The Neumann gap of a polyomino of 18 squares

· · · A · · ·
· B C D E F ·
· · · G · H I
· · J K L M N
O P Q · R · ·

With ∂ψ/∂n = 0 on the boundary of these 18 unit squares, the continuum −∇² has λ₁ = 0. Bound λ₂. Where is its eigenfunction steepest?

Bounds are rounded outwards (lower ones down, upper ones up). Widths come from the printed bounds.

Let m be the mean of ψ on a square. Over adjacent pairs, Σ(m − m′)² ≤ ∫|∇ψ|², and the variance within the squares is at most ∫|∇ψ|²/π². Adding the variances between and within them gives 1/λ₂ ≤ 1/a + 1/π², where a is the gap of the squares' graph Laplacian.

Dropping EF and IN leaves a tree. Join every pair of squares by its path. By Cauchy–Schwarz, 18/a is at most the largest total length of the paths through one link.

link | smaller side | sizes | each side's summed distances to it | total length
KL | FHILMNR | 7, 11 | 12, 26 | 7×11 + 11×12 + 7×26 = 391
GK | ABCDEG | 6, 12 | 10, 29 | 6×12 + 12×10 + 6×29 = 366
DG | ABCDE | 5, 13 | 5, 41 | 5×13 + 13×5 + 5×41 = 335
LM | FHIMN | 5, 13 | 6, 38 | 5×13 + 13×6 + 5×38 = 333
JK | JOPQ | 4, 14 | 6, 35 | 4×14 + 14×6 + 4×35 = 280
JQ | OPQ | 3, 15 | 3, 49 | 3×15 + 15×3 + 3×49 = 237
HM | FHI | 3, 15 | 2, 52 | 3×15 + 15×2 + 3×52 = 231
PQ | OP | 2, 16 | 1, 64 | 2×16 + 16×1 + 2×64 = 176
CD | BC | 2, 16 | 1, 56 | 2×16 + 16×1 + 2×56 = 160
OP | O | 1, 17 | 0, 80 | 17 + 80 = 97
BC | B | 1, 17 | 0, 72 | 17 + 72 = 89
FH | F | 1, 17 | 0, 68 | 17 + 68 = 85
HI | I | 1, 17 | 0, 68 | 17 + 68 = 85
AD | A | 1, 17 | 0, 58 | 17 + 58 = 75
DE | E | 1, 17 | 0, 58 | 17 + 58 = 75
MN | N | 1, 17 | 0, 56 | 17 + 56 = 73
LR | R | 1, 17 | 0, 48 | 17 + 48 = 65

So a ≥ 18/391 and λ₂ ≥ 0.0458. The full Laplacian has the diagonal (1, 1, 2, 4, 2, 2, 2, 3, 2, 2, 3, 3, 3, 2, 1, 2, 2, 1). With 0.107 taken off it, the pivots are 0.893, 0.893, 0.773, 1.48, 1.22, 1.07, 0.554, 1.48, 1.22, 1.89, −0.361, 5.67, 4.00, 1.37, 0.893, 0.773, 0.012, 0.253. Only K's is negative, so a > 0.107 and λ₂ ≥ 0.105. From above, try a bilinear ψ with these corner values:

 ·  ·  · −7 −7  ·  ·  ·
 · −8 −7 −6 −6 −6 −7  ·
 · −8 −7 −4 −4 −6 −6 −7
 ·  · 10  4  0 −4 −6 −7
22 20 14  9  0 −3 −6 −6
22 20 16 14 −2 −1  ·  ·

Summed from A to R, ∫|∇ψ|² = (6 + 6 + 34 + 24 + 16 + 4 + 256 + 16 + 6 + 304 + 316 + 76 + 40 + 4 + 24 + 160 + 156 + 22)/6 = 245, ∫ψ² = (1524 + 2028 + 1312 + 912 + 1096 + 1408 + 160 + 1096 + 1524 + 3232 + 532 + 148 + 832 + 1408 + 15888 + 11104 + 6396 + 88)/36 = 1408 and ∫ψ = 1/4. Without its mean, ψ gives λ₂ ≤ 0.175. On triangles of diameter h, Crouzeix–Raviart elements with Liu's correction, and conforming linear ones, give these lower and upper bounds:

h | edges | lower | upper | width/upper | time
1 | 125 | 0.126 | 0.176 | 28% | 9 ms
1/2 | 466 | 0.137 | 0.158 | 13% | 20 ms
1/4 | 1796 | 0.1431 | 0.1511 | 5.3% | 40 ms
1/8 | 7048 | 0.1454 | 0.1486 | 2.2% | 0.3 s (also bounding λ₃ to λ₆)

As the last mesh also gives λ₃ ≥ 0.243, the level is simple. An accurate trial state spends these percentages of its kinetic energy in each square, uncertified:

 ·  ·  · <1  ·  ·  ·
 · <1  2  3  1 <1  ·
 ·  ·  · 15  ·  1 <1
 ·  · 21 22  6  3 <1
 2 10 13  ·  1  ·  ·

G, J and K take 58% of it, on 17% of the area.